H₅⁴⁺ as an irregular planar cluster: a lower bound from the local energy, built term by term

An electron moves around these fixed nuclei, with positions (x, y, z) in bohr:
  1: charge 1 at (−1.7, −1.6, 0)
  2: charge 1 at (2, −2.5, 0)
  3: charge 1 at (0.7, 1.2, 0)
  4: charge 1 at (−4.8, 1.1, 0)
  5: charge 1 at (3.9, 1.8, 0)
E is the ground-state energy. In atomic units, without the constant repulsion between the nuclei, H = −∇²/2 + V, where V is the sum over the nuclei of −(charge)/(distance from the nucleus). Write Δ for ∇².
A variational calculation with many Gaussians gives E ≈ −1.5703 (computed). The task is to prove a lower bound without a basis set.

Terms that are alike share a coefficient, and are written as sums:
  Σ is over all the nuclei
  Σ_A is over nucleus 1
  Σ_B is over nucleus 2
  Σ_C is over nucleus 3
  Σ_D is over nucleus 4
  Σ_F is over nucleus 5
  Σ_L is over the pair (1, 3), 3.7 apart
  Σ_M is over the pair (1, 2), 3.8 apart
  Σ_N is over the pair (2, 3), 3.9 apart
  Σ_P is over the pair (2, 5), 4.7 apart
  Σ_U is over the triple (2, 3, 5)
Inside a sum, a, b and d are the electron's distances from the first, second and third nucleus. So |∇a| = 1 and Δa = 2/a, and c = ∇a·∇b is the cosine of the angle between the directions to the two nuclei. Also r² = x² + y² + z².

The local energy of φ = exp(−S) is
  W = Hφ/φ = V + ΔS/2 − |∇S|²/2.
For any state ψ, integration by parts gives ⟨ψ|H − W|ψ⟩ = ∫|∇ψ − ψ∇φ/φ|²/2 ≥ 0, so E ≥ inf W (Barta's inequality). Here S must be finite inside the region. It may have cusps, but no kink across a surface, which would add a delta function to W. W is concave in the coefficients of S, so optimizing them is a convex problem with one constraint for each configuration, and only a few constraints are active. Adding a multiple of f to S changes W at the rate Δf/2 − ∇S·∇f. It can raise the best bound by at most its coefficient times the sum of these rates, weighted by the active constraints' Lagrange multipliers. Limits are for ε → 0⁺. Where W diverges, the constraint is that its leading coefficient is not negative, and the rates are those of that coefficient. The rates use the printed coefficients. Multipliers and optimized values are only computed. The multipliers add up to 1, apart from those where W diverges, and negligible ones are left out. “Proved” means that W ≥ the bound was verified for all configurations by interval arithmetic on boxes, with 1/r as a coordinate far away, and with each pole bounded through its coefficient. Proved bounds are rounded down, and the gaps and their percentages come from the bounds and E as printed.

Start with S = α Σ_A(a) + β Σ_B(a) + γ Σ_C(a) + δ Σ_D(a) + η Σ_F(a), a product of orbitals on all the nuclei. W's poles at the nuclei must not be negative, so α ≥ 1, β ≥ 1, γ ≥ 1, δ ≥ 1 and η ≥ 1. But far away all the ∇a are parallel, so |∇S|² tends to at least 25, and the best bound is only −25/2. S needs each cusp only near its own nucleus.

Each new term comes from a scan of simple ones, with additive constants sized from the variational calculation. Every candidate in turn is added, with all the coefficients roughly optimized, and one is picked by how close its bound comes to the computed E, with a penalty for a long formula. The other candidates shown are sampled afterwards, favouring those that gain, but leaving out any that beat it or nearly tie. Pairs of the candidates shown are tried too, though some may be skipped. A pair is kept only if it looks clearly better than those tried that include the term picked and have no tiny coefficient. The search also tries dropping a term that it added earlier. These tries are reported only when they are adopted.

Round 1. About 380 candidates are tried for a term ζf, including these:
  f = Σ_P(ln(5 + ab)), Δf = Σ_P(2a/(b(5 + ab)) + 2b/(a(5 + ab)) + 2c/(5 + ab) − a²/(5 + ab)² − b²/(5 + ab)² − 2abc/(5 + ab)²).
  f = Σ_P(1/(a² + b²)), Δf = Σ_P(−12/(a² + b²)² + 8a²/(a² + b²)³ + 8b²/(a² + b²)³ + 16abc/(a² + b²)³).
  f = Σ_M(1/(5 + ab)), Δf = Σ_M(−2a/(b(5 + ab)²) − 2b/(a(5 + ab)²) − 2c/(5 + ab)² + 2a²/(5 + ab)³ + 2b²/(5 + ab)³ + 4abc/(5 + ab)³).
  f = y/√(0.5 + r²), Δf = 3r²y/((0.5 + r²)²√(0.5 + r²)) − 5y/((0.5 + r²)√(0.5 + r²)).
  f = ln(Σ_A(exp(−0.8a)) + Σ_B(exp(−0.8a)) + 2 Σ_C(exp(−0.8a)) + Σ_D(exp(−0.8a)) + Σ_F(exp(−0.8a))).
  f = ln(Σ_A(exp(−2a)) + Σ_B(exp(−2a)) + 1.5 Σ_C(exp(−2a)) + Σ_D(exp(−2a)) + Σ_F(exp(−2a))).
  f = xy/(5 + r²)², Δf = 24r²xy/(5 + r²)⁴ − 28xy/(5 + r²)³.
With all the coefficients optimized again:
  f | best ζ | bound
  Σ_P(ln(5 + ab)) | 1.9 | −7.62
  Σ_P(1/(a² + b²)) | no gain (meaning under about 1% of what is left to gain)
  Σ_M(1/(5 + ab)) | −13 | −6.36
  y/√(0.5 + r²) | no gain
  ln(Σ_A(exp(−0.8a)) + Σ_B(exp(−0.8a)) + 2 Σ_C(exp(−0.8a)) + Σ_D(exp(−0.8a)) + Σ_F(exp(−0.8a))) | −1.4 | −1.63
  ln(Σ_A(exp(−2a)) + Σ_B(exp(−2a)) + 1.5 Σ_C(exp(−2a)) + Σ_D(exp(−2a)) + Σ_F(exp(−2a))) | −0.42 | −1.96
  xy/(5 + r²)² | no gain
Keep ln(Σ_A(exp(−0.8a)) + Σ_B(exp(−0.8a)) + 2 Σ_C(exp(−0.8a)) + Σ_D(exp(−0.8a)) + Σ_F(exp(−0.8a))), so that S = α Σ_A(a) + β Σ_B(a) + γ Σ_C(a) + δ Σ_D(a) + η Σ_F(a) + ζ ln(Σ_A(exp(−0.8a)) + Σ_B(exp(−0.8a)) + 2 Σ_C(exp(−0.8a)) + Σ_D(exp(−0.8a)) + Σ_F(exp(−0.8a))).
With ζ = −1.4, η = 0.1, δ = 0.05, γ = −0.003, β = 0.06 and α = 0.11, E ≥ −1.629 is proved, which leaves a gap of 0.059 to the computed E.
At the optimum, the active constraints are:
  (1) (0.6, −0.9, 0.6), 2.2 from nuclei 2 and 3: multiplier 0.57
  (2) (0.84, 1.86, 0), 0.67 from nucleus 3: multiplier 0.31
  (3) (−2.3, −2, 0), 0.72 from nucleus 1: multiplier 0.12

Round 2. About 380 candidates are tried for a term κf, including these:
  f = Σ_N(ln(a² + b²)), Δf = Σ_N(12/(a² + b²) − 4a²/(a² + b²)² − 4b²/(a² + b²)² − 8abc/(a² + b²)²).
  f = (x³ − 3xy²)/(5 + r²)², Δf = −36x³/(5 + r²)³ + 108xy²/(5 + r²)³ + 24r²x³/(5 + r²)⁴ − 72r²xy²/(5 + r²)⁴.
  f = Σ_L((a − b)⁴), Δf = Σ_L(8(a − b)³/a − 8(a − b)³/b + 24(1 − c)(a − b)²).
  f = ln(Σ(1/(10 + a²))), for which, with m for the sum, ∇m = Σ((−2a/(10 + a²)²)∇a), Δm = Σ(8a²/(10 + a²)³ − 6/(10 + a²)²) and Δf = Δm/m − |∇m|²/m².
  f = Σ_U(abd/(a + b + d)²).
  f = Σ_M(ab/(a + b)), Δf = Σ_M(2a/(b(a + b)) + 2b/(a(a + b)) + 2c/(a + b) − 2a(2 + c)/(a + b)² − 2b(2 + c)/(a + b)² + 4ab(1 + c)/(a + b)³).
  f = ln(0.5 Σ_A(exp(−2a)) + Σ_B(exp(−2a)) + Σ_C(exp(−2a)) + Σ_D(exp(−2a)) + Σ_F(exp(−2a))).
With all the coefficients optimized again:
  f | rates at (1), (2), (3) | weighted sum | best κ | bound
  Σ_N(ln(a² + b²)) | 0.42, −0.38, −0.43 | 0.07 | 0.030 | −1.626
  (x³ − 3xy²)/(5 + r²)² | 0.083, 0.18, −0.055 | 0.097 | 0.064 | −1.624
  Σ_L((a − b)⁴) | 1.3, −200, −220 | −88 | −0.00019 | −1.616
  ln(Σ(1/(10 + a²))) | −0.053, 0.018, 0.063 | −0.017 | −0.23 | −1.625
  Σ_U(abd/(a + b + d)²) | −0.0064, 0.0093, −0.11 | −0.014 | −0.22 | −1.626
  Σ_M(ab/(a + b)) | 0.11, −0.44, −0.049 | −0.080 | −0.089 | −1.624
  ln(0.5 Σ_A(exp(−2a)) + Σ_B(exp(−2a)) + Σ_C(exp(−2a)) + Σ_D(exp(−2a)) + Σ_F(exp(−2a))) | 1.1, −0.58, −0.19 | 0.42 | 0.020 | −1.620
Keep Σ_L((a − b)⁴), so that S = α Σ_A(a) + β Σ_B(a) + γ Σ_C(a) + δ Σ_D(a) + η Σ_F(a) + ζ ln(Σ_A(exp(−0.8a)) + Σ_B(exp(−0.8a)) + 2 Σ_C(exp(−0.8a)) + Σ_D(exp(−0.8a)) + Σ_F(exp(−0.8a))) + κ Σ_L((a − b)⁴).
With κ = −0.0002, ζ = −1.36, η = 0.11, δ = 0.1, γ = −0.02, β = 0.09 and α = 0.09, E ≥ −1.619 is proved, which leaves a gap of 0.049.
At the optimum, the active constraints are:
  (1) (−1.59, −1.31, 0.87), 0.92 from nucleus 1: multiplier 0.34
  (2) (0.2, −1, 0.7), 2.1 from nucleus 1: multiplier 0.32
  (3) (0.64, 1.89, 0), 0.69 from nucleus 3: multiplier 0.21
  (4) (2.3, −2.9, 0), 0.50 from nucleus 2: multiplier 0.07
  (5) (1.7, 0.1, 0.8), 1.7 from nucleus 3: multiplier 0.06

Round 3. About 380 candidates are tried for a term νf, including these:
  f = Σ_N((a − b)⁴), Δf = Σ_N(8(a − b)³/a − 8(a − b)³/b + 24(1 − c)(a − b)²).
  f = Σ_P(a/(a + b)), Δf = Σ_P(2/(a(a + b)) − 2(2 + c)/(a + b)² − 2a/(b(a + b)²) + 4a(1 + c)/(a + b)³).
  f = Σ_L((a − b)²/(a + b)²), Δf = Σ_L(4(a − b)/(a(a + b)²) − 4(a − b)/(b(a + b)²) + 4(1 − c)/(a + b)² − 4(a − b)²/(a(a + b)³) − 4(a − b)²/(b(a + b)³) + 12(1 + c)(a − b)²/(a + b)⁴).
  f = Σ_D(a²/(5 + a)), Δf = Σ_D(6/(5 + a) − 6a/(5 + a)² + 2a²/(5 + a)³).
With all the coefficients optimized again:
  f | rates at (1), (2), (3), (4), (5) | weighted sum | best ν | bound
  Σ_N((a − b)⁴) | 0.92, 0.11, −280, −400, 24 | −85 | −0.000093 | −1.611
  Σ_P(a/(a + b)) | −0.0072, 0.035, −0.057, 0.073, 0.022 | 0.0032 | no gain
  Σ_L((a − b)²/(a + b)²) | 0.12, 0.13, 0.060, 0.0091, 0.10 | 0.10 | 0.032 | −1.614
  Σ_D(a²/(5 + a)) | 0.16, 0.037, 0.13, −0.95, −0.30 | 0.0090 | 0.12 | −1.615
Keep Σ_N((a − b)⁴), so that S = α Σ_A(a) + β Σ_B(a) + γ Σ_C(a) + δ Σ_D(a) + η Σ_F(a) + ζ ln(Σ_A(exp(−0.8a)) + Σ_B(exp(−0.8a)) + 2 Σ_C(exp(−0.8a)) + Σ_D(exp(−0.8a)) + Σ_F(exp(−0.8a))) + κ Σ_L((a − b)⁴) + ν Σ_N((a − b)⁴).
With ν = −0.00009, κ = −0.00015, ζ = −1.33, η = 0.12, δ = 0.08, γ = −0.01, β = 0.075 and α = 0.115, E ≥ −1.613 is proved, which leaves a gap of 0.043.

So far, S = 0.115 Σ_A(a) + 0.075 Σ_B(a) − 0.01 Σ_C(a) + 0.08 Σ_D(a) + 0.12 Σ_F(a) − 1.33 ln(Σ_A(exp(−0.8a)) + Σ_B(exp(−0.8a)) + 2 Σ_C(exp(−0.8a)) + Σ_D(exp(−0.8a)) + Σ_F(exp(−0.8a))) − 0.00015 Σ_L((a − b)⁴) − 0.00009 Σ_N((a − b)⁴)
gives E ≥ −1.613. The gap is 2.7% of the binding energy, −E.

The search went further. Those steps are left out, as each gained little or was not proved, but they did lead to a better bound. The best one proved is E ≥ −1.604, which leaves a gap of 0.034, and comes from
  S = 0.13 Σ_A(a) + 0.103 Σ_B(a) − 0.005 Σ_C(a) + 0.11 Σ_D(a) + 0.161 Σ_F(a) − 1.436 ln(Σ_A(exp(−0.8a)) + Σ_B(exp(−0.8a)) + 2 Σ_C(exp(−0.8a)) + Σ_D(exp(−0.8a)) + Σ_F(exp(−0.8a))) − 0.0002 Σ_L((a − b)⁴) − 0.0002 Σ_N((a − b)⁴) + ln(Σ(1/(3 + a))) + 0.026 Σ_N(ln(5 + (a − b)²)).